A one-dimensional mixture of three Bose gases and one Fermi gas with contact repulsion

Spinless particles fill an infinite line, with ħ = 1, total density 1 and pair potentials λc δ(x − x′). We bound the ground-state energy per particle, E, at λ = 0.05, 0.2, 0.5 and 10.

Species | Density | Mass | c with A | c with B | c with C | c with D
A (boson) | 0.5 | 1 | 5 | 1 | 3 | 5
B (boson) | 0.1 | 1 | 1 | 6 | 3 | 1
C (boson) | 0.1 | 2 | 3 | 3 | 6 | 5
D (fermion) | 0.3 | 2 | 5 | 1 | 5 | –

Bounds on E and e(γ) are rounded outwards (lower ones down, upper ones up). Gaps come from the printed numbers.

A Lieb–Liniger gas of density n, inverse mass μ and coupling g has the energy density μn³e(γ)/2, with γ = g/(μn). Here e rises from γ at weak coupling to π²/3, and is enclosed from its integral equation, at the unrounded γ. The lowest state of any symmetry is bosonic, so this is a lower bound for any set of species that share μ and g. Split H into such pieces, where the μ's of those that hold a species add to at most its 1/mass, and the g's of those that hold a pair to at most its λc. The pieces' energies add to a lower bound. Like fermions never meet, so their coupling counts as ∞.

λ | Piece | n | μ | g | γ | e(γ) ≥ | Energy
0.05 | ABCD | 1 | 0.074 | 0.05 | 0.676 | 0.46912 | 0.01736
0.05 | ACD | 0.9 | 0.12 | 0.1 | 0.926 | 0.60234 | 0.02635
0.05 | AD | 0.8 | 0.11 | 0.1 | 1.14 | 0.70414 | 0.01983
0.05 | BC | 0.2 | 0.276 | 0.069 | 1.25 | 0.75579 | 0.00083
0.05 | CD | 0.4 | 0.025 | 0.0808 | 8.08 | 2.1539 | 0.00172
0.05 | B | 0.1 | 0.65 | 0.181 | 2.78 | 1.2939 | 0.00042
0.05 | C | 0.1 | 0.005 | 0.0002 | 0.400 | 0.30291 | 8×10⁻⁷
0.05 | D | 0.3 | 0.171 | ∞ | ∞ | 3.2898 | 0.00759
So E ≥ 0.0741. Unused coupling: BC 0.031, CD 0.0192.
0.2 | ABCD | 1 | 0.12 | 0.2 | 1.67 | 0.9283 | 0.0557
0.2 | ACD | 0.9 | 0.22 | 0.4 | 2.02 | 1.057 | 0.0848
0.2 | AD | 0.8 | 0.159 | 0.34 | 2.67 | 1.262 | 0.0514
0.2 | BC | 0.2 | 0.159 | 0.4 | 12.6 | 2.465 | 0.0016
0.2 | A | 0.5 | 0.501 | 0.06 | 0.240 | 0.1934 | 0.0061
0.2 | B | 0.1 | 0.721 | 0.6 | 8.32 | 2.176 | 0.0008
0.2 | C | 0.1 | 0.001 | 0.2 | 2000 | 3.283 | 2×10⁻⁶
0.2 | D | 0.3 | 0.001 | ∞ | ∞ | 3.289 | 0.00004
So E ≥ 0.200. Unused coupling: AD 0.06, CD 0.4.
0.5 | ABCD | 1 | 0.15 | 0.5 | 3.33 | 1.435 | 0.1076
0.5 | ACD | 0.9 | 0.26 | 1 | 4.27 | 1.638 | 0.1552
0.5 | AD | 0.8 | 0.0894 | 0.46 | 6.43 | 1.974 | 0.0452
0.5 | BC | 0.2 | 0.0894 | 0.85 | 47.5 | 3.030 | 0.0011
0.5 | A | 0.5 | 0.5006 | 0.54 | 2.16 | 1.103 | 0.0345
0.5 | B | 0.1 | 0.7606 | 1.65 | 21.7 | 2.762 | 0.0011
0.5 | C | 0.1 | 0.0006 | 0.65 | 10800 | 3.288 | 1×10⁻⁶
0.5 | D | 0.3 | 0.0006 | ∞ | ∞ | 3.289 | 0.00003
So E ≥ 0.344. Unused coupling: AD 0.54, BC 0.15, CD 1.
10 | ABCD | 1 | 0.45 | 10 | 22.2 | 2.773 | 0.624
10 | ACD | 0.9 | 0.05 | 10 | 222 | 3.231 | 0.059
10 | A | 0.5 | 0.5 | 30 | 120 | 3.182 | 0.099
10 | B | 0.1 | 0.55 | 50 | 909 | 3.275 | 0.001
So E ≥ 0.78. Unused coupling: AC 10, AD 30, BC 20, CC 40, CD 30.

From above, a group of species shares one Lieb–Liniger wavefunction, with μ averaged over its particles and g over its pairs. Groups that overlap are independent, and add the mean field λc n n′ for each two of their species. Separate domains divide the line; n is then the density inside one, and its energy is weighted by its share.

λ | Group | Domain (share) | n | μ | g | γ | e(γ) ≤ | Energy
0.05 | AC | 1 (1) | 0.6 | 11/12 | 161/720 | 0.407 | 0.3072 | 0.03041
0.05 | B | 1 (1) | 0.1 | 1 | 0.3 | 3.00 | 1.353 | 0.00068
0.05 | D | 1 (1) | 0.3 | 0.5 | ∞ | ∞ | 3.290 | 0.02221
Mean field adds 0.05050, so E ≤ 0.1038.
0.2 | AC | 1 (1) | 0.6 | 11/12 | 161/180 | 1.63 | 0.9128 | 0.0904
0.2 | B | 1 (1) | 0.1 | 1 | 1.2 | 12.0 | 2.435 | 0.0012
0.2 | D | 1 (1) | 0.3 | 0.5 | ∞ | ∞ | 3.290 | 0.0222
Mean field adds 0.2020, so E ≤ 0.316.
0.5 | AC | 1 (0.59) | 60/59 | 11/12 | 161/72 | 2.40 | 1.1811 | 0.3359
0.5 | B | 2 (0.41) | 10/41 | 1 | 3 | 12.3 | 2.4508 | 0.0073
0.5 | D | 2 (0.41) | 30/41 | 0.5 | ∞ | ∞ | 3.2899 | 0.1321
Mean field adds 0.0366, so E ≤ 0.512.
10 | AB | 1 (0.64) | 15/16 | 1 | 235/6 | 41.8 | 2.997 | 0.790
10 | C | 2 (0.09) | 10/9 | 0.5 | 60 | 108 | 3.172 | 0.098
10 | D | 3 (0.27) | 10/9 | 0.5 | ∞ | ∞ | 3.290 | 0.305
So E ≤ 1.20.

Method | λ = 0.05 | λ = 0.2 | λ = 0.5 | λ = 10
E ≥, pieces of one species (0.03 s per λ) | 0.0462 | 0.089 | 0.134 | 0.22
E ≥, pieces of up to two species (0.09 s) | 0.0630 | 0.163 | 0.282 | 0.57
E ≥, pieces of up to three species (0.1 s) | 0.0736 | 0.198 | 0.339 | 0.73
E ≥, pieces of up to four species (0.2 s) | 0.0741 | 0.200 | 0.344 | 0.78
E ≤, all independent | 0.1043 | 0.322 | 0.715 | 11.83
E ≤, one group | 1.3160 | 1.316 | 1.316 | 1.32
E ≤, all apart | 0.1920 | 0.412 | 0.646 | 1.22
E ≤, best grouping | 0.1038 | 0.316 | 0.512 | 1.20
best gap/upper bound | 29% | 37% | 33% | 35%